Two qubits with YY coupling, and one mode with transverse coupling

With Pauli matrices X, Y, Z and an untruncated oscillator a, in units of a's quantum,
H = 1.5Z₁ + 3Z₂ − 0.5Y₁Y₂ + a†a + 0.6(X₁ + X₂)(a + a†).
Bound the ground energy E from below, by sums of squares and by constraints on the ground state's moments.

Bounds are rounded outwards (lower ones down, upper ones up). Gaps and percentages come from the printed numbers.

H is real and commutes with Z₁Z₂(−1)^(a†a). A Ritz state with up to 10 quanta gives E ≤ −4.69433694, which is S ≈ 0.167 below the uncoupled level at −4.5277. Dropping the square A†A with A = 0.6(X₁ + X₂) + a leaves −0.72 + 1.5Z₁ + 3Z₂ − 0.72X₁X₂ − 0.5Y₁Y₂, so E ≥ −5.2254, a gap of 3.2 S.

Any other squares A†A may be dropped too, if what remains acts on the qubits alone. Letting A combine a, a† and qubit operators of the same symmetry gives −4.7006, closing 99% of that gap. Further terms in A, the best pair first, with the runners-up in brackets:
X₁X₂a and X₁X₂a†: −4.69456, 99.96% closed (in their place, the pair with Z₁a would reach about −4.69498 and that with Z₁Z₂a −4.69514).

Pruned and rounded, such a certificate is H = R + Σ Qᵢⱼvᵢ†vⱼ, with Q positive semidefinite and given by its lower triangle:
v = (X₁, iY₁, X₂, iY₂, a, a†),
Q = [0.581; −0.465, 0.402; 0.434, −0.302, 0.808; −0.351, 0.25, −0.738, 0.689; 0.392, −0.189, 0.355, −0.231, 0.87; 0.208, −0.189, 0.245, −0.231, 0, 0.13].
Expanding reproduces H's terms with oscillators, here up to adjoints:
X₁a: 0.392 + 0.208 = 0.6
X₂a: 0.355 + 0.245 = 0.6
a†a: 0.87 + 0.13 = 1
iY₁a: 0.189 − 0.189 = 0
iY₂a: 0.231 − 0.231 = 0
What remains is R = −2.61 + 0.57Z₁ + 1.524Z₂ − 0.868X₁X₂ − Y₁Y₂, whose lowest eigenvalue gives E ≥ −4.709. This short version closes 97% of the first gap.

Allowing every A that is linear in the oscillator is the same as minimizing ⟨H⟩ over moments of degree 2 with all ⟨A†A⟩ ≥ 0, and gives −4.69433705. An eigenstate also has ⟨[H, O]⟩ = 0.
A ground state has ⟨O†[H, O]⟩ ≥ 0 as well, since O cannot lower its energy. One case limits the fourth moment:
O = a²: ⟨1.2(X₁a†²a + X₂a†²a) + 2a†²a²⟩ ≤ 0.

In the table O runs over the products whose commutator fits the degree, and ⟨Oᵢ†[H, Oⱼ]⟩ is a positive matrix.
constraints | moments | lower bound | gap/S | time
degree 2: squares | 27 | −4.69433705 | 6.6e-7 | 9 ms
and [H, O] | 27 | −4.69433699 | 3.0e-7 | 10 ms
and O†[H, O] | 27 | −4.69433699 | 3.0e-7 | 20 ms
degree 4: squares alone | 65 | −4.69433705 | 6.6e-7 | 20 ms
and O†[H, O] for O = a² | 65 | −4.69433704 | 6.0e-7 | 20 ms
and [H, O] | 65 | −4.69433698 | 2.4e-7 | 20 ms
and O†[H, O] | 65 | −4.69433696* | 1.2e-7 | 50 ms
*Proved, but the solver was too inaccurate to tell whether these constraints give more.
Squares of degree 4 alone gain nothing, as their quartic terms cannot cancel. The solver's residuals are bounded with the ground state's ‖aᵏψ‖ ≤ 1.2ᵏ, which follows from taking those powers for O. Maximizing ⟨H⟩ under the last row's constraints gives E ≤ −4.6943369 with no trial state.

With ⟨H⟩ held below the Ritz bound, the sixth row encloses these moments of the equal mixture of ground states:
moment | first row's optimum (uncertified) | proved
⟨Z₁⟩ | −0.932 | [−0.9321, −0.9320]
⟨Z₂⟩ | −0.972 | [−0.9725, −0.9724]
⟨Y₁Y₂⟩ | 0.100 | [0.0999, 0.1000]
⟨X₁a⟩ | −0.213 | [−0.2130, −0.2129]
⟨X₂a⟩ | −0.131 | [−0.1310, −0.1309]
⟨a²⟩ | 0.206 | [0.2063, 0.2064]
⟨a†a⟩ | 0.084 | [0.0837, 0.0839]